A ring of 18 squares around 2/5 of a flux quantum

· A · · · ·
· B C D E ·
· F G H I ·
J K ○ ○ L ·
M N O P Q R

A flux f = 2/5 threads the hole ○, and the lettered unit squares are field-free, with Neumann walls. Bound the lowest eigenvalue λ₁ of the continuum magnetic Laplacian.

Bounds, including those on the difference between two levels, are rounded outwards (lower ones down, upper ones up). Gaps and that difference come from the printed bounds.

For an upper bound, let ψ have constant modulus, and let its phase change only across the strips from the hole to the outside: L, O and P of length 1; CG, DH and JK of length 2. They add like resistors, to Σ1/length = 9/2, so λ₁ ≤ (4π/5)²/(18×9/2) ≤ 0.0780.

From below, split ψ into its means on the squares and a remainder, which costs at least π². That gives 1/λ₁ ≤ 1/a + 1/π², where a is the lowest level of the squares' graph Laplacian, with the phase 4π/5 on NO. Less 0.0371, that matrix has these Gaussian pivots:

square | neighbours | diagonal | pivot
A | B | 0.9629 | 0.963
B | A C F | 2.9629 | 1.924
C | B D G | 2.9629 | 2.443
D | C E H | 2.9629 | 2.554
E | D I | 1.9629 | 1.571
F | B G K | 2.9629 | 2.311
G | C F H | 2.9629 | 1.790
H | D G I | 2.9629 | 1.587
I | E H L | 2.9629 | 1.178
J | K M | 1.9629 | 1.963
K | F J N | 2.9629 | 1.589
L | I Q | 1.9629 | 1.033
M | J N | 1.9629 | 1.277
N | K M O | 2.9629 | 0.865
O | N P | 1.9629 | 0.807
P | O Q | 1.9629 | 0.724
Q | L P R | 2.9629 | 1.041
R | Q | 0.9629 | 0.0023

All 18 are positive, so a > 0.0371 and λ₁ ≥ 0.0369. On Crouzeix–Raviart triangles of diameter h:

h | edges | Liu's bound | linear Ritz | gap/Ritz | time
1 | 122 | 0.0403 | 0.0495 | 19% | 10 ms
1/2 | 460 | 0.0427 | 0.0465 | 8.2% | 20 ms
1/4 | 1784 | 0.0437 | 0.0453 | 3.5% | 40 ms
1/8 | 7024 | 0.04421 | 0.04480 | 1.3% | 0.2 s

Given Liu's bound on a higher level, Lehmann–Goerisch with quartic elements encloses two.

f | graph bound | given | λ₁ | λ₂ | strips' bound
1/12 | 0.00175 | λ₃ ≥ 0.313 | 0.002133 to 0.002134 | 0.2432 to 0.2433 | π²/2916 ≤ 0.00339
1/6 | 0.00700 | λ₃ ≥ 0.346 | 0.008465 to 0.008466 | 0.2085 to 0.2086 | π²/729 ≤ 0.0136
1/4 | 0.0154 | λ₃ ≥ 0.376 | 0.01875 to 0.01876 | 0.1750 to 0.1751 | π²/324 ≤ 0.0305
1/3 | 0.0268 | λ₃ ≥ 0.401 | 0.03238 to 0.03239 | 0.1444 to 0.1445 | 4π²/729 ≤ 0.0542
2/5 | 0.0369 | λ₃ ≥ 0.415 | 0.04450 to 0.04451 | 0.1234 to 0.1235 | 16π²/2025 ≤ 0.0780
5/12 | 0.0394 | λ₃ ≥ 0.418 | 0.04739 to 0.04740 | 0.1190 to 0.1191 | 25π²/2916 ≤ 0.0847
1/2 | 0.0467 | λ₃ ≥ 0.424 | 0.05592 to 0.05594 | 0.1069 to 0.1070 | π²/81 ≤ 0.122

At f = 1/2 they avoid crossing by 0.0509 to 0.0511, and the lower quartic state has these probabilities, in percent and uncertified:

   · 10.4    ·    ·    ·    ·
   ·  9.4  8.9  8.2  7.5    ·
   ·  7.9  8.2  7.4  5.9    ·
 5.6  5.6    ○    ○  2.8    ·
 5.0  3.7  1.2  0.1  0.9  1.3